Sharing the kinetic energy among the terms of the potential −2/r^(3/2) − 1/r + r^(3/2)

In the continuum in three dimensions, H = −∇² + V(r) (ħ = 1, mass ½), with V(r) = −2/r^(3/2) − 1/r + r^(3/2). Bound the lowest level E for ℓ = 1, ℓ = 3 and ℓ = 5 by splitting H into three one-term problems. Errors, in brackets, are relative to the kinetic energy.

Bounds are rounded outwards (lower ones down, upper ones up), and the scaled levels ε are rounded down. Errors come from the printed numbers.

Give each term a share x of T = −∇². The lowest level of a sum is at least the sum of the lowest levels, which by scaling are 16ε/x³ for −2/r^(3/2), ε/x for −1/r and x^(3/7) ε for r^(3/2). Each ε is the level for coefficients of unit size. It depends on λ, where the centrifugal term is (λ² − ¼)/r². For −1/r, ε = −1/(1 + 2λ)². Validated node counts bound ε from below in the other cases. The best shares make ⟨T⟩ equal in the pieces' own ground states. Next, λ²/r² can have its own shares y, so that a piece's kinetic part is proportional to x(−d²/dr² − 1/(4r²)) + yλ²/r², and its own λ is λ√(y/x). The best y make the pieces agree on ⟨1/r²⟩ too. Moments are uncertified, as is a piece's slack, which is its energy in the true state minus its lowest level. Errors are measured from the middle of the true level's interval.

For ℓ = 1, λ = 1.5, and the true level has 2.13306 < E < 2.13307, ⟨T⟩ ≈ 3.03 and ⟨1/r²⟩ ≈ 0.949. With ε = −0.00265371, −0.0625 and 4.25082, equal shares give −1.146 − 0.188 + 2.655, or E ≥ 1.32 (27%), and ⟨T⟩ ≈ 10.3, 0.563 and 3.41. Shares 0.452, 0.143 and 0.405 give −0.460 − 0.437 + 2.886, or E ≥ 1.98 (5.1%), with ⟨T⟩ ≈ 3.05, 3.06 and 3.05, and ⟨1/r²⟩ ≈ 1.10, 1.02 and 0.833. With both kinds of share:
term | x | y | own λ | ε | level | ⟨1/r²⟩ | share of slack
−2/r^(3/2) | 0.17 | 0.543 | 2.6808 | −0.000136159 | −0.443424 | 0.964 | 52%
−1/r | 0.11 | 0.157 | 1.7920 | −0.0475884 | −0.432622 | 0.958 | 17%
r^(3/2) | 0.72 | 0.3 | 0.96825 | 3.44438 | 2.992043 | 0.962 | 31%
This sums to E ≥ 2.115 (0.60%), so y removes 88% of the error. The radial function r exp(−½r/b) has ⟨H⟩ ≈ 0.25/b² − 0.276946/b^(3/2) − 0.25/b + 11.9952b^(3/2). At b = 0.28 that is 3.1888 − 1.8692 − 0.8929 + 1.7772, so E ≤ 2.204 (2.3%). The radial function r exp(−½(r/b)^1.3) has ⟨H⟩ ≈ 0.7617286/b² − 0.618742/b^(3/2) − 0.433167/b + 4.83623b^(3/2). At b = 0.502 that is 3.02268 − 1.73962 − 0.86288 + 1.72013, so E ≤ 2.1404 (0.24%).

For ℓ = 3, λ = 3.5, and the true level has 6.054013 < E < 6.054014, ⟨T⟩ ≈ 3.47 and ⟨1/r²⟩ ≈ 0.228. With ε = −0.000032362, −0.015625 and 7.10007, equal shares give −0.014 − 0.047 + 4.434, or E ≥ 4.37 (49%), and ⟨T⟩ ≈ 0.126, 0.141 and 5.70. Shares 0.145, 0.0669 and 0.7881 give −0.1698 − 0.2336 + 6.4112, or E ≥ 6.007 (1.4%), with ⟨T⟩ ≈ 3.51, 3.49 and 3.49, and ⟨1/r²⟩ ≈ 0.261, 0.249 and 0.224. With both kinds of share:
term | x | y | own λ | ε | level | ⟨1/r²⟩
−2/r^(3/2) | 0.029 | 0.165 | 8.3485 | −0.000000243104 | −0.15948 | 0.227
−1/r | 0.027 | 0.0755 | 5.8527 | −0.00619466 | −0.22943 | 0.229
r^(3/2) | 0.944 | 0.7595 | 3.1394 | 6.60278 | 6.44170 | 0.228
This sums to E ≥ 6.0527 (0.038%), so y removes 97% of the error. The radial function r³ exp(−½(r/b)^1.7) has ⟨H⟩ ≈ 2.812342/b² − 0.546025/b^(3/2) − 0.4124925/b + 4.31011b^(3/2). At b = 0.9 that is 3.472027 − 0.639512 − 0.458325 + 3.680036, so E ≤ 6.05423 (0.0062%).

For ℓ = 5, λ = 5.5, and the true level has 9.0179948 < E < 9.0179949, ⟨T⟩ ≈ 4.47 and ⟨1/r²⟩ ≈ 0.127. With ε = −0.00000262734, −1/144 and 9.76623, equal shares give −0.001 − 0.021 + 6.099, or E ≥ 6.07 (66%), and ⟨T⟩ ≈ 0.0102, 0.0625 and 7.84. Shares 0.0728, 0.0394 and 0.8878 give −0.1090 − 0.1763 + 9.2806, or E ≥ 8.995 (0.51%), with ⟨T⟩ ≈ 4.49, 4.47 and 4.48, and ⟨1/r²⟩ ≈ 0.140, 0.136 and 0.127. With both kinds of share:
term | x | y | own λ | ε | level | ⟨1/r²⟩
−2/r^(3/2) | 0.012 | 0.0795 | 14.156 | −0.0000000113048 | −0.104674 | 0.127
−1/r | 0.014 | 0.043 | 9.6390 | −0.00243192 | −0.173709 | 0.127
r^(3/2) | 0.974 | 0.8775 | 5.2204 | 9.40158 | 9.296031 | 0.127
This sums to E ≥ 9.01764 (0.0079%), so y removes 98% of the error. The radial function r⁵ exp(−½(r/b)^1.8) has ⟨H⟩ ≈ 4.664795/b² − 0.4310011/b^(3/2) − 0.3550469/b + 5.14575432b^(3/2). At b = 1.02 that is 4.4836553 − 0.4183869 − 0.3480852 + 5.3008963, so E ≤ 9.018080 (0.0019%).